Lowest energy at 1 flux quantum per cell in an oblique lattice with plane group p1

A spinless charge in the infinite plane has H = (−i∇ − A)² + V, with

V = −0.2 C₁ − 0.1 C₂ − 0.1 C₃
C₁ = sin x
C₂ = cos y
C₃ = cos(x + y)

The coordinates are the phases bᵢ·r of the cell's reciprocal basis, so ∇² = ∂x² + 0.5∂x∂y + 1.25∂y², with energies in units of ħ²b₁²/2m. Reciprocal vectors G = (h, j) have integer entries, and |G|² = h² + 0.5hj + 1.25j². Lengths are in units of 1/b₁. The field B = curl A is uniform, and B times the cell's area is 2π × 1. Bound the bottom E₀ of the spectrum.

Bounds are rounded outwards (lower ones down, upper ones up) unless marked ≈, and the factors exp(−X/2) and √(1 − exp(−X)) below are rounded up. Percentages come from the printed numbers.

The cell's area is 4π²/√1.1875, so B ≈ 0.1734351, and without V the Landau levels are (2n + 1)B. Term by term V ≥ −(0.2×1 + 0.1×1 + 0.1×1) = −0.4, and subdividing the cell proves V ≥ v = −0.353. Hence E₀ ≥ B + v ≥ −0.1796. By the diamagnetic inequality, E₀ is also at least its value with no field, which plane waves put above −0.0256. To mix the two, let K = (−i∇ − A)² ≥ B and write H = 0.7K + (0.3K + V). The bracket is at least the bottom of −0.3∇² + V, which plane waves put above −0.0774. So E₀ ≥ 0.7B − 0.0774 ≥ 0.0440, better than either.

Let P project on the lowest Landau level. It turns a wave exp(iG·r) into exp(−X/2) times a unitary, with X = |G|²/2B. These are the waves of V and V²:

wave | G² | sum of coefficients' sizes ≤ | X | exp(−X/2) ≤
C₁ | 1 | 1 | 2.883 | 0.237
C₂ | 1.25 | 1 | 3.604 | 0.165
C₃ | 2.75 | 1 | 7.928 | 0.019
C₄ = cos x | 1 | 1 | 2.88 | 0.237
C₅ = sin y | 1.25 | 1 | 3.604 | 0.165
C₆ = sin(x − y) | 1.75 | 1 | 5.05 | 0.081
C₇ = sin(x + y) | 2.75 | 1 | 7.93 | 0.019
C₈ = cos 2x | 4 | 1 | 11.5 | 0.004
C₉ = cos 2y | 5 | 1 | 14.4 | 0.001
C₁₀ = sin(2x + y) | 6.25 | 1 | 18.0 | 0.001
C₁₁ = cos(x + 2y) | 7 | 1 | 20.2 | 0.001
C₁₂ = cos(2x + 2y) | 11 | 1 | 31.7 | 0.001

So ‖PVP‖ ≤ 0.2×0.237 + 0.1×0.165 + 0.1×0.019 = 0.0658. Each wave leaks out of the level with amplitude √(1 − exp(−X)), so the squared coupling to higher levels is at most (0.2×0.972 + 0.1×0.987 + 0.1×1)² ≤ 0.1546. It's also at most ‖PV²P‖, and
V² = 0.03 + 0.01 C₄ − 0.02 C₅ + 0.02 C₆ + 0.02 C₇ − 0.02 C₈ + 0.005 C₉ + 0.02 C₁₀ + 0.01 C₁₁ + 0.005 C₁₂
makes that at most 0.03 + 0.01×0.237 + 0.02×0.165 + 0.02×0.081 + 0.02×0.019 + 0.02×0.004 + 0.005×0.001 + 0.02×0.001 + 0.01×0.001 + 0.005×0.001 ≤ 0.0378. The two blocks of H are at least B − 0.0658 ≥ 0.10763 and 3B + v ≥ 0.16730. The 2×2 matrix with that diagonal and squared coupling 0.0378 gives E₀ ≥ −0.0593, which is no improvement. From above, the level's Gaussian state damps each wave by exp(−X). Centred at (1/2, 0)π, where C₁ ≈ 1.000, C₂ ≈ 1.000 and C₃ ≈ 0, it gives E₀ ≤ 0.1596.

The unitaries for (1, 0) and (0, 1) commute up to exp(±2πi × 1), so they reduce to plain phases exp(iθ₁) and exp(iθ₂). Now let P keep N levels. At each θ, Ritz's method gives an upper bound. Any E < (2N + 1)B + v is a lower one if no eigenvalue falls below it on subtracting [PV²P − (PVP)²]/[(2N + 1)B + v − E] (Schur). The best state's energy is stationary in θ, so a grid of half-spacing δ misses it by at most ½Σ|V(G)|(|h| + |j|)²δ² ≈ 0.350δ², an allowance that the lower bounds include.

N | (2N + 1)B + v | E₀ ≥ | E₀ ≤ | width/(B − E₀) | allowance for θ | time
1 | 0.17 | −0.0319 | 0.1098 | 175% | 0.0012 | 0.3 s
2 | 0.51 | 0.0549 | 0.1095 | 67% | 0.0012 | 0.2 s
4 | 1.21 | 0.0864 | 0.1036 | 21% | 0.00013 | 0.3 s
8 | 2.60 | 0.0920 | 0.0934 | 1.7% | 1.5×10⁻⁵ | 0.4 s
32 | 10.92 | 0.092496 | 0.092511 | 0.019% | 1.5×10⁻⁵ | 0.8 s

So 0.092496 ≤ E₀ ≤ 0.092511, and the lattice lowers the energy by between 0.080924 and 0.080940. The lowest level's upper bound alone finds 79% of the proved 0.080924. At other fields:

flux quanta | B | E₀ | B − E₀
0 | 0 | [−0.0256, −0.0255] | [0.0255, 0.0256]
1 | 0.1734351 | [0.092496, 0.092511] | [0.080924, 0.080940]
2 | 0.34687 | [0.2290, 0.2294] | [0.1174, 0.1179]